A bound from hypervirial identities for a quadratic-plus-quartic potential on the line

(a) A particle on the line has H = −d²/dx² + V with V = x⁴/2 + x²/4 (ħ²/2m = 1). E₀ is its lowest energy. Bound E₀ from below using only the relations between the moments of an eigenstate.
(b) As in (a), with V = x⁴ + x²/4.

Bounds are rounded outwards (lower ones down, upper ones up). Gaps and percentages come from the rounded numbers as printed.

(a) The ground state has no node, so work among even states. By symmetry all formulas are written for x > 0.

In an eigenstate the commutator of H with xⁿ⁺¹ d/dx averages to zero. Eliminating ψ′² by the equation of motion leaves E⟨xⁿ⟩ = ⟨xⁿV + xⁿ⁺¹V′/(2n + 2)⟩ − (n(n − 1)/4)⟨xⁿ⁻²⟩. A combination of these reads E⟨w⟩ = ⟨wU⟩, and if its weight w(x) is positive then E ≥ inf U.

Here
  n = 0: E = ⟨3x⁴/2 + x²/2⟩
  n = 2: E⟨x²⟩ = ⟨5x⁶/6 + x⁴/3 − 1/2⟩
  n = 4: E⟨x⁴⟩ = ⟨7x⁸/10 + 3x⁶/10 − 3x²⟩
The weight w = x⁴ − 3x² + 7/3 = (x² − 3/2)² + 1/12 gives wU = 7x⁸/10 − 11x⁶/5 + 5x⁴/2 − 11x²/6 + 3/2, and
  (3x⁴ − 9x² + 7)(U − 9/14) = 21x⁸/10 − 33x⁶/5 + 39x⁴/7 + 2x²/7 = (21/10)x⁴(x² − 11/7)² + 27x⁴/70 + 2x²/7 ≥ 0
so E₀ ≥ 9/14 > 0.6428.

Upper bound. The mean energy of any trial state is at least E₀. The state ψ = e^(−ax²/2) has ⟨xⁿ⁺²⟩/⟨xⁿ⟩ = (n + 1)/(2a), and kinetic energy a/2. So ⟨H⟩ = a/2 + 3/(8a²) + 1/(8a), which has a minimum near a = 1.22, and a = 5/4 gives E₀ ≤ 5/8 + 6/25 + 1/10 = 193/200 = 0.965.

A more flexible state does better. Take ψ = (1 + 2x²/3)φ with φ = e^(−x²), so that ψ′/φ = −4x³/3 − 2x/3. Averaging over the normalized φ², ⟨xⁿ⁺²⟩/⟨xⁿ⟩ = (n + 1)/4, so ⟨x²⟩ = 1/4, ⟨x⁴⟩ = 3/16, ⟨x⁶⟩ = 15/64 and ⟨x⁸⟩ = 105/256. Then
  norm = ⟨4x⁴/9 + 4x²/3 + 1⟩ = 1/12 + 1/3 + 1 = 17/12
  kinetic = ⟨16x⁶/9 + 16x⁴/9 + 4x²/9⟩ = 5/12 + 1/3 + 1/9 = 31/36
  potential = ⟨2x⁸/9 + 7x⁶/9 + 5x⁴/6 + x²/4⟩ = 35/384 + 35/192 + 5/32 + 1/16 = 63/128
and E₀ ≤ (31/36 + 63/128)/(17/12) = 1559/1632 < 0.9553.

So 0.6428 ≤ E₀ ≤ 0.9553, a gap of 33% of the zero-point energy. Numerically (uncertified) E₀ ≈ 0.95157. On the same scale the lower bound misses it by 32%, and the upper bounds 0.9650 and 0.9553 by 1.4% and 0.39%.

(b) Here
  n = 0: E = ⟨3x⁴ + x²/2⟩
  n = 2: E⟨x²⟩ = ⟨5x⁶/3 + x⁴/3 − 1/2⟩
  n = 4: E⟨x⁴⟩ = ⟨7x⁸/5 + 3x⁶/10 − 3x²⟩
The weight w = x⁴ − 9x²/4 + 11/8 = (x² − 9/8)² + 7/64 gives wU = 7x⁸/5 − 69x⁶/20 + 27x⁴/8 − 37x²/16 + 9/8, and
  (8x⁴ − 18x² + 11)(U − 31/40) = 56x⁸/5 − 138x⁶/5 + 104x⁴/5 − 91x²/20 + 19/40 = (56/5)(x⁴ − 69x²/56 + 1/6)² + 53x⁴/840 + x²/20 + 59/360 ≥ 0
so E₀ ≥ 31/40 = 0.775.

Upper bound. The state ψ = e^(−ax²/2) has ⟨xⁿ⁺²⟩/⟨xⁿ⟩ = (n + 1)/(2a), and kinetic energy a/2. So ⟨H⟩ = a/2 + 3/(4a²) + 1/(8a), which has a minimum near a = 1.50, and a = 3/2 gives E₀ ≤ 3/4 + 1/3 + 1/12 = 7/6 < 1.167.

A more flexible state does better. Take ψ = (1 + 2x²/3)φ with φ = e^(−7x²/6), so that ψ′/φ = −14x³/9 − x. Averaging over the normalized φ², ⟨xⁿ⁺²⟩/⟨xⁿ⟩ = 3(n + 1)/14, so ⟨x²⟩ = 3/14, ⟨x⁴⟩ = 27/196, ⟨x⁶⟩ = 405/2744 and ⟨x⁸⟩ = 1215/5488. Then
  norm = ⟨4x⁴/9 + 4x²/3 + 1⟩ = 3/49 + 2/7 + 1 = 66/49
  kinetic = ⟨196x⁶/81 + 28x⁴/9 + x²⟩ = 5/14 + 3/7 + 3/14 = 1
  potential = ⟨4x⁸/9 + 13x⁶/9 + 4x⁴/3 + x²/4⟩ = 135/1372 + 585/2744 + 9/49 + 3/56 = 753/1372
and E₀ ≤ (1 + 753/1372)/(66/49) = 2125/1848 < 1.150.

So 0.775 ≤ E₀ ≤ 1.150, a gap of 33% of the zero-point energy. Numerically (uncertified) E₀ ≈ 1.1488. On the same scale the lower bound misses it by 33%, and the upper bounds 1.167 and 1.150 by 1.6% and 0.10%.